Three spin-½ fermions on a ring with a barrier

Three spin-½ fermions (ħ = m = 1) move in the continuum on a ring of circumference 12, with −6 ≤ x ≤ 6, in the potential v(x) = χ[−0.5, 0.5], where χ is 1 on its interval and 0 elsewhere. They have the softened dipolar repulsion w(r) = 0.5/(r² + 1)^(3/2) along the chord r = (12/π)|sin(πΔx/12)|. E is the lowest doublet without flux. What does a flux Φ of half a quantum do?

Bounds, including those on w and one-particle levels, are rounded outwards (lower ones down, upper ones up). Gaps come from the printed numbers.

The lowest one-particle levels are:
Φ | orbital | free wavenumber | energy to first order in v | certified at least
0 | 1 | 0 | 0 + 0.0833 | 0.0278
0 | 2, 3 | ±(1/6)π | 0.1371 + 0.0833 ± 0.0796 | 0.1402, 0.2510
0 | 4, 5 | ±(1/3)π | 0.5483 + 0.0833 ± 0.0689 | 0.5607, 0.7022
½ | 1, 2 | ±(1/12)π | 0.0343 + 0.0833 ± 0.0824 | 0.0350, 0.1113
½ | 3, 4 | ±(1/4)π | 0.3084 + 0.0833 ± 0.0750 | 0.3155, 0.4476
Dropping w gives E ≥ 2 × 0.0278 + 0.1402 = 0.1958, and w ≥ w(12/π) ≥ 0.008 for each of three pairs raises that to 0.2198.

A preliminary trial state gives E ≤ 0.39. Bazley's inequality w ≥ P[P(w + c)⁻¹P]⁻¹P − c holds for any projection P and shift c > 0. If P keeps the orbital products with energy under the cutoff 0.39 + 3c, all others stay at or above 0.39, and a finite matrix gives the bound. Projected singly, the pairs in the orbitals (1,1,2), even or odd under exchange, would trade means for harmonic means:
pair | number | ⟨w⟩ | 1/⟨1/(w + 0.1)⟩ − 0.1
(1,1) even | 1 | 0.110 | 0.055
(1,2) odd | 1.5 | 0.089 − 0.069 ≈ 0.020 | 0.016
(1,2) even | 0.5 | 0.089 + 0.069 ≈ 0.158 | 0.087
First order is about 0.1958 + 0.110 + 1.5 × 0.020 + 0.5 × 0.158 ≈ 0.415. The cutoff 0.69 keeps nine doublets and gives 0.338. The best trial state's main configurations in the first eight orbitals have these uncertified weights.
orbitals | energy | in that matrix's lowest state | in the best trial state
(1,1,2) | 2 × 0.0278 + 0.1402 = 0.1958 | 0.9746 | 0.9299
(1,2,3) | 0.0278 + 0.1402 + 0.2510 = 0.4190 | 0.0154 | 0.0324
(2,3,3) | 0.1402 + 2 × 0.2510 = 0.6422 | 0.0077 | 0.0163
(1,1,4) | 2 × 0.0278 + 0.5607 = 0.6163 | 0.0023 | 0.0052
(1,3,4) | 0.0278 + 0.2510 + 0.5607 = 0.8395 | left out | 0.0052
(1,2,5) | 0.0278 + 0.1402 + 0.7022 = 0.8702 | left out | 0.0050
(2,4,4) | 0.1402 + 2 × 0.5607 = 1.2616 | left out | 0.0017
all others | – | under 0.0005 | 0.0043

Rayleigh–Ritz gives upper bounds, and gaps are relative to w's effect, 0.184.
c | cutoff | states | lower | upper | gap | time
0.1 | 0.69 | 9 | 0.338 | 0.395 | 31% | 30 ms
0.3 | 1.29 | 28 | 0.367 | 0.384 | 9.2% | 30 ms
0.7 | 2.49 | 87 | 0.3767 | 0.3808 | 2.2% | 40 ms
1.5 | 4.89 | 271 | 0.37931 | 0.37989 | 0.32% | 60 ms
3 | 9.39 | 763 | 0.379693 | 0.379768 | 0.041% | 0.29 s
At the fixed cutoff 4.89, c = 0.075 gives 0.37595, c = 0.75 gives 0.37886, c = 1.5 gives 0.37931 and c = 1.65 gives only the omitted states' 4.89 − 3 × 1.65 = −0.06. Altogether 0.379693 ≤ E ≤ 0.379768.

The same method encloses the other states.
state | bound without w | main orbitals and weight | lower | upper | minus E
lowest quartet at Φ = 0 | 0.4190 | (1,2,3), over 99% | 0.495146 | 0.495158 | [0.115378, 0.115465]
lowest doublet at Φ = ½ | 0.1813 | (1,1,2), 93% | 0.364889 | 0.364908 | [−0.014879, −0.014785]
lowest quartet at Φ = ½ | 0.4618 | (1,2,3), over 99% | 0.5370366 | 0.5370447 | [0.1572686, 0.1573517]
The flux lowers the ground state by between 0.014785 and 0.014879. The ground state is a doublet at both fluxes.

Other repulsions give:
w | ground state at Φ = 0 | at Φ = ½ | shift
0.05/(r² + 1)^(3/2) | doublet [0.21736, 0.21738] | doublet [0.20295, 0.20297] | [−0.01443, −0.01439]
0.125/(r² + 1)^(3/2) | doublet [0.24815, 0.24819] | doublet [0.23370, 0.23375] | [−0.01449, −0.01440]
0.25/(r² + 1)^(3/2) | doublet [0.29591, 0.29602] | doublet [0.28137, 0.28149] | [−0.01465, −0.01442]
0.75/(r² + 1)^(3/2) | doublet [0.45003, 0.45040] | doublet [0.43471, 0.43508] | [−0.01569, −0.01495]